Weighted Anderson clusters for the spin-(1, 3/2, 1) Heisenberg chain of linked triangles

Each cell n ∈ ℤ has spins aₙ, bₙ and cₙ of lengths 1, 3/2 and 1 (ħ = 1), and

H = Σₙ [aₙ·bₙ + bₙ·cₙ + aₙ·cₙ + 0.75 cₙ·aₙ₊₁].

Bound the ground-state energy per cell, e, by sharing each coupling among its copies in a finite cluster, equally and then optimally.

Gaps come from the printed, rounded bounds.

If the translates of K add up to H, then e is at least K's lowest level. All bounds are verified and rounded outwards. On the consecutive sites a₁, b₁, c₁, a₂ (written a₁…a₂), equal shares give

K = a₁·b₁ + b₁·c₁ + a₁·c₁ + (3/4) c₁·a₂.

The sectors of K begin at −(31 + √33)/8 ≈ −4.5931 for total spin ½ (5 multiplets), −4.165 for 3/2 (7), −2.692 for 5/2 (6), 0.554 for 7/2 (3) and 4.75 for 9/2 (1). So e ≥ −4.594.

On a₁…b₂, equal shares give

K = (1/2) (a₁·b₁ + a₂·b₂) + b₁·c₁ + a₁·c₁ + (3/4) c₁·a₂.

The lowest sectors of K begin at −4.8062 for total spin 0 (7 multiplets), −4.642 for 1 (18), −4.317 for 2 (21) and −3.784 for 3 (17). So e ≥ −4.807.

The lowest multiplet has ⟨a₁·b₁⟩ = −1.00 and ⟨a₂·b₂⟩ = −2.34. To first order, moving part of a positive coupling to a copy with a higher mean raises the level. Optimizing and rounding gives

K = 0.8 a₁·b₁ + 0.2 a₂·b₂ + b₁·c₁ + a₁·c₁ + 0.75 c₁·a₂.

The lowest sectors of K begin at −4.414 for total spin 0, −4.4205 for 1, −4.107 for 2 and −3.709 for 3. So e ≥ −4.421. This cluster's −4.419 in the table below uses the shares before rounding.

Matrix-product states of bond dimension χ give e ≤ −4.077 (χ = 2), −4.231 (χ = 4), −4.271 (χ = 8), −4.280 (χ = 16) and −4.281 (χ = 32 to 48). For 8 of the 13 clusters tried, picked by their results, the table has the lower bound with equal shares, that level's total spin, and the bound with optimized shares. A gap is the distance to −4.281 as a fraction of |e| ≈ 4.281.

cluster | spins | states | equal shares | total spin | gap | optimized | gap | time
a₁…a₂ | 4 | 108 | −4.594 | ½ | 7.3% | −4.594 | 7.3% | 0.01 s
c₁…a₃ | 5 | 324 | −4.369 | 3/2 | 2.1% | −4.369 | 2.1% | 0.01 s
a₁…b₂ | 5 | 432 | −4.807 | 0 | 12% | −4.419 | 3.2% | 0.03 s
b₁…c₂ | 5 | 432 | −4.807 | 0 | 12% | −4.419 | 3.2% | 0.04 s
b₁…a₃ | 6 | 1296 | −4.919 | 0 | 15% | −4.369 | 2.1% | 0.1 s
a₁…a₃ | 7 | 3888 | −4.419 | 1 | 3.2% | −4.328 | 1.1% | 0.1 s
c₁…a₄ | 8 | 11664 | −4.358 | 0 | 1.8% | −4.325 | 1.0% | 0.5 s
a₁…b₃ | 8 | 15552 | −4.502 | ½ | 5.2% | −4.325 | 1.0% | 0.8 s

So −4.325 ≤ e ≤ −4.281. The lower bound comes from the row c₁…a₄, by a separate certificate that is not printed. The cluster a₁…b₂, which cuts c₀·a₁ on the left and b₂·c₂, a₂·c₂ on the right, leaves an optimized gap of 0.138, which is 1.6 times the 0.088 of c₁…a₃, which cuts b₁·c₁, a₁·c₁ on the left and a₃·b₃, a₃·c₃ on the right. On b₁…a₃ optimizing gains 0.550. With the rest kept equal, reweighting bₙ·cₙ alone recovers over 99.9% of the unrounded gain; cₙ·aₙ₊₁ alone, 32% (separate gains need not add up).

On a₁…b₃, the rounded shares below, listed from left to right, prove e ≥ −4.326. This cluster's −4.325 in the table above uses the shares before rounding. At the optimum, some state of the lowest level gives all copies of a term one mean. The means are uncertified.

term | copies' means at equal shares | new shares | common mean at the optimum | trial state
aₙ·bₙ | −1.00, −0.96, −2.33 | 0.21, 0.74, 0.05 | −1.933 | −1.935
bₙ·cₙ | −1.68, −1.86 | 0.34, 0.66 | −1.912 | −1.935
aₙ·cₙ | −0.61, −0.39 | 0.3, 0.7 | 0.494 | 0.543
cₙ·aₙ₊₁ | −1.08, −1.04 | 0.48, 0.27 | −1.298 | −1.273

Periodic rings have the uncertified energies per cell −4.3687 for 2 cells (below [−4.325, −4.281]) and −4.2521 for 3 (above).

With coupling J on cₙ·aₙ₊₁, the cluster a₁…b₂ has these rounded best shares. The upper bounds use χ ≤ 16.

J | equal-share bound | shares of aₙ·bₙ | e ≥ | e ≤
0.375 | −4.459 | 0.9, 0.1 | −3.944 | −3.839
1.125 | −5.248 | 0.75, 0.25 | −4.963 | −4.783
1.5 | −5.75 | 0.7, 0.3 | −5.537 | −5.328
2.25 | −6.867 | 0.64, 0.36 | −6.753 | −6.502